Bounds on ground-state correlations in the infinite-U Hubbard model on a branched chain with three sites per cell at n = 2/3

Spin-½ electrons move on an infinite one-dimensional lattice with sites A, B and C in each cell, and the operators c are projected so that no site is doubly occupied. Each cell's bonds, with the far end's cell offset in brackets, are of two types:
  α: A–C, B–C
  β: C–C(1)
Coordination numbers are 1 for A and B, and 4 for C.

  H = −Σ_bonds t T_ij,

with T_ij = Σ_σ (c†_iσ c_jσ + h.c.) and n_i = n_i↑ + n_i↓. Here t = 1. There are n = 2/3 electrons per site, or 2 per cell, and e is the ground-state energy per site. What can be proved about ⟨S(C0)·S(C1)⟩ and ⟨n(C0)⟩, with S_i the spin at i, and about other local means, in any ground state averaged over the translations and point symmetries of H? Sites are named by position, so B1 is site B of cell 1.

Bounds and proved ranges are rounded outwards (lower ends down, upper ends up). Percentages and ratios come from the printed numbers.

Averaging also over spin rotations changes none of the means bounded here. The state's expectation values (moments) have the given density, and obey four more kinds of constraint. Minimizing and maximizing a mean over all symmetric moments that do so is a semidefinite program, whose dual certifies the range.

Positivity: ⟨O†O⟩ ≥ 0 for every O on one bond, and for all linear combinations of the following. Operators are taken from windows: those of radius 0 to 6, counted in bonds, around the sites C0 C1 hold 2, 8, 14, 20, 26, 32 and 38 sites. The largest supplies c_i. That of radius 2 supplies S_i; n_i; c†_i c_j; c_i c_j; ñ_i c_j; S_i c_j; S_i S_j. Here a pair i, j is a bond; ñ_i = n_i − 2/3. Adjoints and all spin components are included. These involve 609 moments and give e ≥ −0.5502.

Energy: a ground state lies below every trial state. Uncorrelated sites, filled at random, have energy 0. A Fermi sea with one fixed spin direction on each site (a net spin of 0.33 per site) gives e ≤ −0.5257. Matrix-product states of bond dimension 16 and 40 give e ≤ −0.5383 and −0.5390. So the moments' energy is held below −0.5390.

Stationarity: ⟨[H, O]⟩ = 0 for every number-conserving O. A search among O of low degree gave eight independent equations with no new moments, raising the bound to −0.5498. An example follows. We write S_ij = ½ c†_i σ c_j + h.c. (σ being the Pauli matrices).
O = Σ_σ c†_iσ c_jσ − h.c., with i = C0, j = A0, gives after merging equivalent terms
  −2⟨n(A0)⟩ + 2⟨n(C0)⟩ − ⟨T(A0,B0)⟩ − 2⟨T(A0,C1)⟩ + 0.5⟨n(C0) T(A0,B0)⟩ − 2⟨S(C0)·S(A0,B0)⟩ + ⟨n(C0) T(A0,C1)⟩ − 4⟨S(C0)·S(A0,C1)⟩ = 0.
From the best trial state's unrounded means these terms are about −1.49, 1.02, −0.48, −0.22, 0.21, 0.62, −0.002 and 0.34, which cancel to two decimals. Without stationarity, the moments found at the lowest and highest ⟨S(C0)·S(C1)⟩ make it 0.17 and 0.37.

Stability: the state is a ground state of H − μN for some chemical potential μ, so ⟨O†[H − μN, O]⟩ ≥ 0. This is imposed for linear combinations of one-site operators from the window of radius 2. Since μ is unknown, they have to conserve N. For Hermitian O it is the sum rule ⟨[O, [H, O]]⟩ ≥ 0:
  O = n(C0) gives 2⟨T(A0,C0)⟩ + 2⟨T(C0,C1)⟩ ≥ 0.

The table has the proved ranges as constraints are added, and then as some are weakened again.
constraints | ⟨S(C0)·S(C1)⟩ | ⟨n(C0)⟩ | seconds
single bonds and energy | −0.418 to 0.140 | 0.2213 to 0.7787 | <0.1
positivity and energy | −0.114 to 0.070 | 0.4258 to 0.6032 | 3
+ stationarity | −0.102 to 0.060 | 0.4850 to 0.5263 | 3
+ stability | −0.102 to 0.060 | 0.4850 to 0.5263 | 4
all four, with the mean-field ceiling −0.5257 | −0.140 to 0.071 | 0.4683 to 0.5446 | 4
no energy ceiling | −0.470 to 0.250 | 0.2280 to 1.0000 | 3
no energy ceiling and no stability | −0.470 to 0.250 | 0.2280 to 1.0000 | 2
For ⟨S(C0)·S(C1)⟩, stationarity narrows the range by 12%. With no ceiling it is 4.4 times as wide. For ⟨n(C0)⟩, stationarity narrows the range by 77%. With no ceiling it is 19 times as wide.

With all constraints, the proved ranges are these, beside uncertified values.
mean | bonds apart | proved range | best trial state | mean field
⟨n(C0)⟩ | 0 | 0.4850 to 0.5263 | 0.5120 | 0.5000
⟨n(A0)⟩ | 0 | 0.736 to 0.758 | 0.744 | 0.750
⟨T(C0,C1)⟩ | 1 | 0.278 to 0.457 | 0.358 | 0.303
⟨T(A0,C0)⟩ | 1 | 0.580 to 0.670 | 0.630 | 0.637
⟨T(A0,B0)⟩ | 2 | −0.438 to 0.528 | 0.480 | −0.500
⟨T(C0,C2)⟩ | 2 | −0.096 to 0.213 | 0.065 | 0.000
⟨S(C0)·S(C1)⟩ | 1 | −0.102 to 0.060 | −0.012 | 0.057
⟨S(A0)·S(C0)⟩ | 1 | −0.169 to 0.056 | −0.154 | 0.068
⟨S(C0)·S(C2)⟩ | 2 | −0.176 to 0.177 | −0.002 | 0.063
⟨S(A0)·S(C1)⟩ | 2 | −0.210 to 0.206 | −0.012 | 0.094
⟨S(A0)·S(B0)⟩ | 2 | −0.423 to 0.250 | −0.378 | 0.125
⟨n(A0) n(C0)⟩ | 1 | 0.261 to 0.313 | 0.290 | 0.273
⟨n(C0) n(C1)⟩ | 1 | 0.186 to 0.271 | 0.236 | 0.227
⟨n(A0) n(B0)⟩ | 2 | 0.467 to 0.588 | 0.504 | 0.500
⟨n(A0) n(C1)⟩ | 2 | 0.345 to 0.408 | 0.378 | 0.375
⟨n(C0) n(C2)⟩ | 2 | 0.195 to 0.309 | 0.262 | 0.250

The sign of the spin correlation is left open for ⟨S(C0)·S(C1)⟩, ⟨S(A0)·S(C0)⟩, ⟨S(C0)·S(C2)⟩, ⟨S(A0)·S(C1)⟩ and ⟨S(A0)·S(B0)⟩. The ranges prove, for instance, ⟨n(A0)⟩ > ⟨n(C0)⟩, ⟨T(A0,C0)⟩ > ⟨T(C0,C1)⟩, ⟨n(A0) n(B0)⟩ > ⟨n(A0) n(C1)⟩ and ⟨n(A0) n(B0)⟩ > ⟨n(C0) n(C2)⟩. They exclude the mean-field value of ⟨T(A0,B0)⟩ and ⟨S(A0)·S(C0)⟩. The energy itself is known to 2.0% of the 0.5390 gained over the uncorrelated sites: −0.5498 ≤ e ≤ −0.5390.